Driven two-photon Jaynes–Cummings model: lowest level of a sector

A doublet (σz = ±1, σ₊ = σ₋† = |↑⟩⟨↓|) couples to an untruncated oscillator a. In units of a's quantum,
H = a†a + 2.5σz + 0.3(a²σ₊ + a†²σ₋) + 0.25(σ₊ + σ₋).
Enclose the lowest energy E among the states that H connects to |0,↓⟩ (no quanta).

Bounds are rounded outwards (lower ones down, upper ones up). Gaps, misses and percentage errors come from the printed numbers.

a²σ₊ annihilates |0,↓⟩, and σ₊ and a†²σ₋ alternately generate |0,↓⟩, |0,↑⟩, |2,↓⟩, |2,↑⟩, |4,↓⟩, …. In this chain d(n) = ⟨n|H|n⟩ and β(n) = ⟨n−1|H|n⟩², counting sites from 0.
|2j,↓⟩: d(2j) = 2j − 2.5, β(2j) = 0.09(2j)(2j−1).
|2j,↑⟩: d(2j+1) = 2j + 2.5, β(2j+1) = 0.0625.
Thus d = −2.5, 2.5, −0.5, 4.5, 1.5, 6.5, 3.5, 8.5, … and β = 0, 0.0625, 0.18, 0.0625, 1.08, 0.0625, 2.7, 0.0625, ….

For any weight q > 0, a link can lower the energy by at most qψ(n)² + (β/q)ψ(n−1)², by a completed square. So H ≥ diag R, with R(n) = d(n) − q(n) − β(n+1)/q(n+1) and q(0) = 0. The weights q(2j) = 2j and q(2j+1) = 2.5 give
R(2j) = 2j − 2.5 − 2j − 0.025 = −2.525,
R(2j+1) = 2j + 2.5 − 2.5 − 0.09(2j+1) = 1.82j − 0.09.
So R = −2.525, −0.09, −2.525, 1.73, −2.525, … and E ≥ R(0) = −2.525.

Now keep sites 0 to 3 exact. For the tail, q(2j) = 0.9(2j) and q(2j+1) = 2.5 give
R(2j) = 2j − 2.5 − 0.9(2j) − 0.025 = 0.2j − 2.525,
R(2j+1) = 2j + 2.5 − 2.5 − 0.1(2j+1) = 1.8j − 0.1.
Beyond site 3, R(n) ≥ R(4) = −2.125 ≥ x = −2.5128, so there the pivots of H − x, eliminated inwards by p(n) = d(n) − x − β(n+1)/p(n+1), are at least q(n). From q(4) = 3.6, rounding down:
p(3): 7.0128 − 1.08/3.6 → 6.7128
p(2): 2.0128 − 0.0625/6.7128 → 2.0034
p(1): 5.0128 − 0.18/2.0034 → 4.9229
p(0): 0.0128 − 0.0625/4.9229 → 0.0001
All are positive, so E ≥ −2.5128. The state ψ = (100, −5, 1) has Σψ² = 10026 and Σdψ² = −25000 + 62.5 − 0.5 = −24938, and the links subtract 2(500√0.0625 + 5√0.18) ≥ 254.2, so ⟨H⟩ ≤ (−24938 − 254.2)/10026 ≤ −2.5126.

The coupling lowers the level by S = d(0) − E ≈ 0.0127. Each row is a separate certificate, whose pivots keep more digits than the worked ones.
last site kept | lower (pivots) | upper (chain cut there) | gap/S | time
1 | −2.51273 | −2.51246 | 0.021 | 2 ms
2 | −2.5126978 | −2.5126948 | 2.4e-4 | 2 ms
3 | −2.512695903 | −2.512695856 | 3.7e-6 | 3 ms

The bound −2.525 misses by 97% of S, of which 51% is ⟨R⟩ − R(0) and 49% the dropped squares. Uncertified, ⟨a†a⟩ ≈ 2.31e-4 and ⟨σz⟩ ≈ −0.995.

Second-order perturbation theory about site 0 gives −2.5 − 0.0625/5 ≈ −2.51250000, which is too high by 1.5% of S. Fourth order adds (0.0625/5²)(0.0625/5 − 0.18/2) ≈ −0.00019375, and the sum, −2.51269375, is too high by 0.017% of S.

With the couplings scaled by λ, new round weights, and the miss and S taken from each row's upper bound:
λ | bound from the least R | E | its miss/S
0.25 | −2.503125 | [−2.500783, −2.500782] | 300%
0.5 | −2.50625 | [−2.50314, −2.50313] | 100%
1.5 | −2.5563 | [−2.5292, −2.5291] | 93%
2 | −2.56250 | [−2.55325, −2.55324] | 17%
3 | −2.6875 | [−2.6301, −2.6300] | 44%